A particle in a floor plan of 13 rectangles

· · · A B ·
C D E F G H
I J K L · ·
· · M · · ·

The columns are 2, 3, 3, 2, 1 and 1 wide, and the rows, from the top, 4, 2, 3 and 2 high. Bound the lowest eigenvalue λ of the continuum −∇² in the lettered region, with ψ = 0 on its walls. How is the kinetic energy shared between the directions?

Bounds, including the ranges in percent, are rounded outwards (lower ones down, upper ones up). Gaps and those ranges come from the printed bounds.

Enlarging the region lowers λ, so the enclosing 12×11 box gives λ ≥ π²(1/144 + 1/121) ≥ 0.1501. Rounding it into a disc of the same area 72 also lowers it (Faber–Krahn), so λ ≥ 2.4048²π/72 ≥ 0.2523. Along a wall-to-wall chord of length ℓ, the kinetic energy is at least π²/ℓ² per unit probability. Summed over the axis-parallel chords through a point, 1/ℓ² is 1/144 + 1/81 = 25/1296 in F; 1/100 + 1/81 = 181/8100 in L; 1/144 + 1/49 = 193/7056 in E; 1/100 + 1/49 = 149/4900 in K; 1/144 + 1/36 = 5/144 in G; 1/144 + 1/25 = 169/3600 in C and D; and no less in A, B, H, I, J and M. So λ ≥ 25π²/1296 ≥ 0.1903.

The inscribed 10×5 rectangle CDEFIJKL gives λ ≤ π²/20 ≤ 0.4935. A better trial state mixes the normalized ground states of three rectangles, each extended by zero: u₁ on CDEFIJKL (10×5, level 0.4935), u₂ on EKM (3×7, level 1.299) and u₃ on ABFG (3×6, level 1.371). Where they overlap, (∫uᵢuⱼ, ∫∇uᵢ·∇uⱼ) is (0.522, 0.157) for u₁u₂; (0.0175, −0.0301) for u₁u₃. These are rounded to the safe side, and ψ = 20u₁ + 2u₂ + u₃ has ∫ψ² ≥ 447.46 and ∫|∇ψ|² ≤ 215.323, so λ ≤ 0.4813.

Hersch's method gives each shared edge its own number p, and adds p∫ψ² over that edge to the energy on one side and −p∫ψ² on the other, which changes nothing in total. Each rectangle then separates into intervals with these Robin coefficients at their ends (∞ at walls), and λ is at least the lowest rectangle's level. The table gives each interval's two coefficients and its ground state, with rounded constants and coordinates measured within the rectangle, and adds up the exact levels, each rounded down.

rectangle | x ends: ground state | y ends: ground state | level ≥
A | (∞, 0.65): sin(1.06x) | (−0.84, ∞): sinh(0.838(4−y)) | 1.124 − 0.703 = 0.421
B | (−0.65, ∞): sin(0.990(1−x)) | (−0.74, ∞): sinh(0.736(4−y)) | 0.979 − 0.542 = 0.437
C | (∞, −0.5): x | (−0.18, ∞): sin(0.650(2−y)) | 0.423
D | (0.5, −0.05): sin(0.291x + 0.53) | (−0.25, ∞): sin(0.583(2−y)) | 0.084 + 0.339 = 0.423
E | (0.05, 0.1): cos(0.218x − 0.23) | (−0.22, ∞): sin(0.613(2−y)) | 0.047 + 0.375 = 0.422
F | (−0.1, 0.96): sin(0.456(2−x) + 0.44) | (−0.07, 0.84): sin(0.460(2−y) + 0.50) | 0.207 + 0.211 = 0.418
G | (−0.96, 1.6): sinh(0.863(1−x) + 0.60) | (∞, 0.74): sin(1.08y) | −0.745 + 1.176 = 0.431
H | (−1.6, ∞): sinh(1.43(1−x)) | (∞, ∞): sin(πy/2) | −2.031 + 2.467 = 0.436
I | (∞, −0.47): sin(0.211x) | (∞, 0.18): sin(0.618y) | 0.044 + 0.382 = 0.426
J | (0.47, −0.2): sinh(0.0561x + 0.12) | (∞, 0.25): sin(0.647y) | −0.004 + 0.418 = 0.414
K | (0.2, 0.43): cos(0.416x − 0.45) | (0.88, 0.22): sin(0.493y + 0.51) | 0.173 + 0.243 = 0.416
L | (−0.43, ∞): sin(0.320(2−x)) | (∞, 0.07): sin(0.565y) | 0.102 + 0.318 = 0.420
M | (∞, ∞): sin(πx/3) | (∞, −0.88): sinh(0.815y) | 1.096 − 0.665 = 0.431

Hence λ ≥ 0.414, set by J. Subdividing tightens this. Each row below uses the optimal p on its grid for the lower bound, and Rayleigh–Ritz with piecewise biquadratic functions for the upper one. Graded parts grow as 1:3:5:… from both ends.

parts per side | numbers p | functions | lower | upper | gap/upper | time
1 | 16 | 33 | 0.418 | 0.452 | 7.5% | 8 ms
2 equal | 84 | 169 | 0.427 | 0.448 | 4.7% | 20 ms
4 equal | 376 | 753 | 0.4363 | 0.4455 | 2.1% | 40 ms
8 equal | 1584 | 3169 | 0.4407 | 0.4448 | 0.92% | 0.2 s
8 graded | 1584 | 3169 | 0.4425 | 0.4445 | 0.45% | 0.2 s
16 graded | 6496 | 12993 | 0.44381 | 0.44437 | 0.13% | 0.8 s

The certificate's 0.414 closes 84% of the gap between Faber–Krahn's 0.2523 and the upper bound 0.44437.

Let T be the ground state's kinetic energy along the x axis. Multiplying that term by t is the same as dividing lengths along the axis by √t, and the new level is at most 0.44437 + (t − 1)T.

t | lower | upper | hence
0.25 | 0.3106 | 0.3118 | T ≤ 0.179
0.64 | 0.3940 | 0.3951 | T ≤ 0.140
0.81 | 0.41882 | 0.41981 | T ≤ 0.135
1.21 | 0.46850 | 0.46941 | T ≥ 0.114
1.44 | 0.49440 | 0.49528 | T ≥ 0.113
4 | 0.75086 | 0.75173 | T ≥ 0.102

With 0.44381 ≤ λ ≤ 0.44437, T is 25% to 31% of λ along x (the best trial state has 27.8%).